Casimir bounds for Fe₁₂ as a 12-site fragment of the kagome lattice

All 12 sites are Fe³⁺ (s = 5/2). H = Σ J Sᵢ·Sⱼ over 14 bonds (model values, cm⁻¹):
J = 10 on 1–2, 1–5, 2–5, 3–4, 3–6, 5–7, 6–8, 6–9, 7–8, 7–12, 8–9, 8–12, 9–10, 10–11
Bound E₀, the lowest of its 2.2×10⁹ energies, by splitting H into solvable pieces.

Bounds, including those in the coupled state's steps, are rounded outwards (lower ones down, upper ones up). Gaps, the slack and its shares come from the printed numbers.

If H is a sum of pieces, E₀ is at least the sum of their lowest eigenvalues. S(A) sums the spins on the sites A, so S(A)² = Σ s(s+1) + 2Σ Sᵢ·Sⱼ. Two such spins of sizes a and b, coupled to c (written a ⊗ b → c), have S(A)·S(B) = [c(c+1) − a(a+1) − b(b+1)]/2. Images are under the 4 symmetries generated by (1 2) and (3 10)(4 11)(6 9).

Minimizing each bond, E₀ ≥ −14×10×(5/2)×(5/2 + 1) = −1225. That would need S₈·S(6,7,9,12) = −4×8.75 = −35, below its minimum −27.5.

A star is a site with some of its neighbours. A linear program shares the couplings among stars:
  5 S₈·S(6,7,9,12) ≥ −5×(5/2)×(10 + 1) = −137.5
  5 S₅·S(1,2,7) ≥ −5×(5/2)×(15/2 + 1) = −106.25
  5 S₇·S(5,8,12) ≥ −5×(5/2)×(15/2 + 1) = −106.25
  5 S₁·S(2,5) ≥ −5×(5/2)×(5 + 1) = −75; likewise S₂·S(1,5)
  10 S₃·S(4,6) ≥ −10×(5/2)×(5 + 1) = −150; likewise S₁₀·S(9,11)
  5 S₆·S(8,9) ≥ −5×(5/2)×(5 + 1) = −75; likewise S₉·S(6,8)
  5 S₁₂·S(7,8) ≥ −5×(5/2)×(5 + 1) = −75
Pairs in several pieces get their full J: 2×5 = 10 on 1–2, 1–5, 5–7, 6–8, 6–9, 7–8, 7–12, 8–12 (and pairs equivalent by symmetry). So E₀ ≥ −137.5 − 106.25 − 106.25 − 2×75 − 2×150 − 2×75 − 75 = −1025. No weights do better: ⟨Sᵢ·Sⱼ⟩ = −8.75 on 1–2, 3–4, 5–7, 6–9, 8–12, 10–11; −6.25 on 1–5, 2–5, 3–6, 6–8, 7–8, 7–12, 8–9, 9–10 obeys all such inequalities at this energy. But it makes S(1,2,5)² = 26.25 + 2×(−8.75 − 2×6.25) = −16.25, below its minimum 0.75.

Adding triangles:
  5 S(1,2,5)² ≥ 5×(1/2)×(3/2) = 3.75
  10 S₃·S(4,6) ≥ −10×(5/2)×(5 + 1) = −150; likewise S₁₀·S(9,11)
  5 S(6,8,9)² ≥ 5×(1/2)×(3/2) = 3.75
  5 S(7,8,12)² ≥ 5×(1/2)×(3/2) = 3.75
  10 S₅·S₇ ≥ −10×(5/2)×(5/2 + 1) = −87.5
Subtract the squares' s(s+1) terms, 45×8.75 = 393.75. So E₀ ≥ 3.75 − 2×150 + 3.75 + 3.75 − 87.5 − 393.75 = −770.

S(A)², S(B)² and S(A)·S(B) commute, so mixed pieces are solvable too, bonded or not:
  −2.6 S(1,2,5)·S(7,8,12) + 1.5 S(1,2,5)² + 2.2 S(7,8,12)² is least at 1/2 ⊗ 1/2 → 1: −2.6×0.25 + 1.5×0.75 + 2.2×0.75 = 2.125
  −0.4 S(5,7)·S(1,2,8,12) + 1.3 S(1,2,8,12)² is least at 5 ⊗ 0 → 5: −0.4×0 + 1.3×0 = 0
  6.6 S₅·S(1,2,7) + 1.5 S(1,2,7)² is least at 5/2 ⊗ 11/2 → 3: 6.6×(−16.25) + 1.5×35.75 = −53.625
  6 S₇·S(5,8,12) + 1.5 S(5,8,12)² is least at 5/2 ⊗ 9/2 → 2: 6×(−13.75) + 1.5×24.75 = −45.375
  10 S₃·S(4,6) ≥ −10×(5/2)×(5 + 1) = −150; likewise S₁₀·S(9,11)
  0.8 S₅·S(1,2) + 0.7 S(1,2)² is least at 5/2 ⊗ 2 → 1/2: 0.8×(−7) + 0.7×6 = −1.4
  5 S(6,8,9)² ≥ 5×(1/2)×(3/2) = 3.75
Pairs in several pieces get their full J: 2×3 + 2.6 + 1.4 = 10 on 1–2; 6.6 + 3 + 0.8 − 0.4 = 10 on 1–5; 3 − 0.4 − 2.6 = 0 on 1–7, 5–8, 5–12; 2.6 − 2.6 = 0 on 1–8, 1–12; 6.6 + 6 − 2.6 = 10 on 5–7; 6 + 4.4 − 0.4 = 10 on 7–8, 7–12; 4.4 + 3 + 2.6 = 10 on 8–12 (and pairs equivalent by symmetry). Subtract the squares' s(s+1) terms, 41.7×8.75 = 364.875. So E₀ ≥ 2.125 − 53.625 − 45.375 − 2×150 − 1.4 + 3.75 − 364.875 = −759.4.

Any state's mean energy bounds E₀ from above. A collinear state with 2, 4, 6, 7, 10 down frustrates 1–5, 8–9, 8–12 and gives −11×62.5 + 3×62.5 = −500. In a coupled state Sᵢ acts as gᵢS(A) (projection theorem), with g = 1 at first. Joining A to B adds the energy K times the product S(A)·S(B), where K = Σ J gᵢgⱼ over the bonds between them:
  Align S(4,6) to 5: g = 1/2.
  Align S(9,11) to 5: g = 1/2.
  S₁ with S₂, 5/2 ⊗ 5/2 → 2: product (6 − 8.75 − 8.75)/2 = −5.75, K = 10, energy −57.5; g scales by 1/2 and 1/2.
  S(1,2) with S₇, 2 ⊗ 5/2 → 9/2: product (24.75 − 6 − 8.75)/2 = 5, K = 0, energy 0; g scales by (6 + 5)/24.75 = 4/9 and 5/9.
  S(1,2,7) with S₅, 9/2 ⊗ 5/2 → 2: product (6 − 24.75 − 8.75)/2 = −13.75, K = 2×10×(2/9) + 10×(5/9) = 10, energy −137.5; g scales by (24.75 − 13.75)/6 = 11/6 and −5/6.
  S₃ with S(4,6), 5/2 ⊗ 5 → 5/2: product (8.75 − 8.75 − 30)/2 = −15, K = 2×10×(1/2) = 10, energy −150; g scales by (8.75 − 15)/8.75 = −5/7 and 12/7.
  S(9,11) with S₁₀, 5 ⊗ 5/2 → 5/2: product (8.75 − 30 − 8.75)/2 = −15, K = 2×10×(1/2) = 10, energy −150; g scales by (30 − 15)/8.75 = 12/7 and −5/7.
  S(3,4,6) with S(9,10,11), 5/2 ⊗ 5/2 → 2: product (6 − 8.75 − 8.75)/2 = −5.75, K = 10×(6/7)×(6/7) = 360/49, energy −2070/49; g scales by 1/2 and 1/2.
  S(1,2,5,7) with S₁₂, 2 ⊗ 5/2 → 5/2: product (8.75 − 6 − 8.75)/2 = −3, K = 10×(55/54) = 275/27, energy −275/9; g scales by (6 − 3)/8.75 = 12/35 and 23/35.
  S(1,2,5,7,12) with S(3,4,6,9,10,11), 5/2 ⊗ 2 → 9/2: product (24.75 − 8.75 − 6)/2 = 5, K = 0, energy 0; g scales by (8.75 + 5)/24.75 = 5/9 and 4/9.
  S(1…7,9,10,11,12) with S₈, 9/2 ⊗ 5/2 → 2: product (6 − 24.75 − 8.75)/2 = −13.75, K = 2×10×(4/21) + 10×(110/567) + 10×(23/63) = 5330/567, energy < −129.25.
So E₀ ≤ −57.5 − 137.5 − 2×150 − 2070/49 − 275/9 − 129.25 < −697.05, with S = 2.

method | certified E₀ | relative gap to −711.32
14 bonds | ≥ −1225.00 | 72%
+ 32 stars | ≥ −1025.00 | 44%
+ 3 triangles | ≥ −770.00 | 8.2%
8 pieces as above | ≥ −759.40 | 6.8%
best mixed pieces found on pairs, ≤ 6 connected sites, stars or bicliques (2 s) | ≥ −758.59 | 6.6%
SDP, ⟨O†O⟩ ≥ 0 for O linear in the spins (35 moments, <0.1 s) | ≥ −831.26 | 17%
SDP, O quadratic (930 moments, 3 s) | ≥ −718.68 | 1.0%
collinear | ≤ −500.00 | 30%
coupled | ≤ −697.05 | 2.0%
matrix-product state (80 multiplets kept, S = 1, 15 s) | ≤ −711.32 | 0

Uncertified ⟨Sᵢ·Sⱼ⟩, averaged over images, in the matrix-product state (coupled state in brackets): −5.75 (−5.75) on 1–2, −3.20 (−3.06) on 1–5, −7.77 (−7.50) on 3–4, −7.00 (−7.50) on 3–6, −7.08 (−7.64) on 5–7, −3.31 (−2.62) on 6–8, −4.36 (−4.22) on 6–9, −2.19 (−2.67) on 7–8, −5.37 (−3.06) on 7–12, −3.84 (−5.02) on 8–12. The last split's slack, −711.32 + 759.4 = 48.08, divides among its pieces by how far their means in that state (from unrounded correlations) exceed their minima:
piece | mean | minimum | share with images
5 S(6,8,9)² | 21.4 | 3.75 | 37%
−2.6 S(1,2,5)·S(7,8,12) + 1.5 S(1,2,5)² + 2.2 S(7,8,12)² | 14 | 2.125 | 25%
−0.4 S(5,7)·S(1,2,8,12) + 1.3 S(1,2,8,12)² | 9.2 | 0 | 19%
10 S₃·S(4,6) | −147.7 | −150 | 10%
6 S₇·S(5,8,12) + 1.5 S(5,8,12)² | −42.4 | −45.375 | 6%
6.6 S₅·S(1,2,7) + 1.5 S(1,2,7)² | −52.4 | −53.625 | 3%
0.8 S₅·S(1,2) + 0.7 S(1,2)² | −0.92 | −1.4 | 1%
Rounding makes the shares total 101%.